The three lowest ⁵D levels of Fe²²⁺, by Lehmann's method

Fe²²⁺ has four electrons around a clamped point nucleus of charge Z = 26. In the continuum, H = Σᵢ(pᵢ²/2 − 26/rᵢ) + Σᵢ<ⱼ 1/rᵢⱼ hartree. The sector ⁵D has spin 2, L = 2 and even parity, with multiplets at E₁ ≤ E₂ ≤ …. Enclose E₁, E₂ and E₃.

Bounds and ranges are rounded outwards (lower ends down, upper ends up), with c and η rounded up. Gaps and the last table's ranges come from the printed numbers.

For a large nuclear charge Z, first-order perturbation theory gives:
order as Z → ∞ | configuration | energy | at Z = 26
1 | 99.0% 1s2s2p3p and 1.0% 1s2p²3d | −(29/36)Z² + 0.8215Z | −523.20
2 | 99.0% 1s2p²3d and 1.0% 1s2s2p3p | −(29/36)Z² + 0.9269Z | −520.46
3 | 99.7% 1s2s2p4p, 0.3% 1s2p²4d and traces of others | −(25/32)Z² + 0.7115Z | −509.63
4 | 99.9% 1s2s2p4f, 0.1% 1s2p²4d and traces of others | −(25/32)Z² + 0.7339Z | −509.04

Lehmann's method needs a proved count of the ⁵D levels below some ρ. Bazley's inequality 1/r₁₂ ≥ P(P r₁₂ P)⁻¹P gives solvable Hamiltonians below H, where P projects on pairs from a set of hydrogenic and compact Slater-type orbitals. All omitted orbitals of each l are lowered to the first of them (marked ≥) and feel no repulsion, so the lowest state that uses one is infinitely degenerate, and caps every bound.
orbitals | states | cap (core + omitted orbitals) | E₁ ≥ | E₂ ≥ | E₃ ≥ | E₄ ≥
no repulsion | – | – | −544.556 | −544.556 | −528.125 | −528.125
1s–2s, 2p–4p, 3d–4d, 4f | 326 | ⁴P° + ≥5p at −508.184 | −526.019 | −523.334 | −512.232 | −511.529
1s–3s, 2p–5p, 3d–4d, 4f–5f + 2 compact | 1866 | ⁴Pᵉ + ≥5d at −505.427 | −524.413 | −522.264 | −510.728 | −510.206
1s–3s, 2p–5p, 3d–4d, 4f–5f + 5 compact | 4370 | ⁴Pᵉ + ≥5d at −505.018 | −523.950 | −521.636 | −510.315 | −509.913
1s–3s, 2p–5p, 3d–4d, 4f–5f + 9 compact | 11967 | ⁴Pᵉ + ≥5d at −504.927 | −523.831 | −521.375 | −510.189 | −509.811
1s–3s, 2p–5p, 3d–4d, 4f–5f + 14 compact | 28635 | ⁴Pᵉ + ≥5d at −504.894 | −523.787 | −521.290 | −510.133 | −509.752

From above, 500 Gaussians exp(−Σ aᵢⱼ rᵢ·rⱼ) times (uₓ + iu_y)(vₓ + iv_y), with u and v linear in the rᵢ, projected on ⁵D, give E₁ ≤ −523.719, E₂ ≤ −521.147 and E₃ ≤ −510.059. E₁ and E₂ are at least 2.4 apart; E₂ and E₃ are at least 11 apart; E₃ and E₄ are at least 0.30 apart. So exactly three levels lie below ρ = −509.752.

If (H − x)(H − ρ)/(H + c) is negative on a j-dimensional trial space, with H + c > 0, at least j levels lie between x and ρ. For normalized Ritz vectors ψᵢ with values Uᵢ, the inverse is needed only on Rᵢ = (H − Uᵢ)ψᵢ, and only from above (Goerisch). Split H into kinetic and potential energy, T + V. In this sector H ≥ −523.787, so a dilation gives 0.86T + V ≥ −523.787/0.86. Hence H + c ≥ 0.14(T + 40) for c = 615 ≥ 0.14 × 40 + 523.787/0.86. Heat kernels then give a matrix η ≥ ⟨Rᵢ,(T + 40)⁻¹Rⱼ⟩. As (ρ + c)/0.14 ≤ 752, level i loses about 752ηᵢᵢ/(ρ − Uᵢ) while that is well below the spacings. Otherwise a higher vector's loss can drag down the levels beneath it. The proved bounds solve the whole 3×3 problem, in ball arithmetic.
25 Gaussians (6.9 s): U = −522.529, −515.716, −508.768. The last isn't below ρ, so this count gives no lower bound.
70 Gaussians (33 s):
  U₁ = −523.549, ‖R₁‖² = 32500, η₁₁ = 0.123, proved E₁ ≥ −611.0
  U₂ = −520.546, ‖R₂‖² = 34200, η₂₂ = 0.458, proved E₂ ≥ −544.5
  U₃ = −509.8062, ‖R₃‖² = 35500, η₃₃ = 0.193, proved E₃ ≥ −529.7
200 Gaussians (220 s):
  U₁ = −523.706, ‖R₁‖² = 7200, η₁₁ = 0.0128, proved E₁ ≥ −544.3
  U₂ = −521.091, ‖R₂‖² = 13500, η₂₂ = 0.0574, proved E₂ ≥ −524.85
  U₃ = −510.037, ‖R₃‖² = 7820, η₃₃ = 0.0193, proved E₃ ≥ −524.3
500 Gaussians (1300 s):
  U₁ = −523.719, ‖R₁‖² = 3340, loss ≈ 752 × 0.00177/14.0 = 0.095, proved E₁ ≥ −523.821
  U₂ = −521.147, ‖R₂‖² = 4260, loss ≈ 752 × 0.00823/11.4 = 0.54, proved E₂ ≥ −521.687
  U₃ = −510.059, ‖R₃‖² = 3760, loss ≈ 752 × 0.00270/0.307 = 6.6, proved E₃ ≥ −516.26

Lower bounds with 500 Gaussians, and gaps relative to binding energies of about 30.7, 28.1 and 17.0:
method | E₁ | E₂ | E₃
comparison Hamiltonian | −523.787 (0.22%) | −521.290 (0.51%) | −510.133 (0.44%)
Lehmann without the weight 1/(H + c) | −12732 (40000%) | −896 (1300%) | −763 (1500%)
one vector, ρ = the next comparison level | −524.180 (1.5%) | −521.704 (2.0%) | −516.27 (37%)
one vector, ρ = the bound just proved for the level above | −524.479 (2.5%) | −522.31 (4.1%) | −516.27 (37%)
all three vectors together | −523.821 (0.33%) | −521.687 (1.9%) | −516.26 (36%)
For E₁, moving ρ from −521.290 to −509.752 by including the higher vectors narrows the gap by a factor of 4.5.

The ⁵D continuum starts at the lowest ⁴P° level of Fe²³⁺, which a separate calculation puts in [−493.036, −493.034]. The best enclosures follow, with each binding energy also written as 264.5/ν². The last two columns are the trial states', and uncertified.
i | Eᵢ | Eᵢ − E₁ | binding | ν | ⟨Σrᵢ⟩ | repulsion
1 | [−523.787, −523.719] | 0 | [30.683, 30.753] | [2.9327, 2.9361] | 1.02 | 20.31
2 | [−521.290, −521.147] | [2.42, 2.64] | [28.11, 28.26] | [3.0593, 3.0675] | 0.909 | 22.69
3 | [−510.133, −510.059] | [13.58, 13.73] | [17.023, 17.099] | [3.9330, 3.9419] | 1.47 | 17.63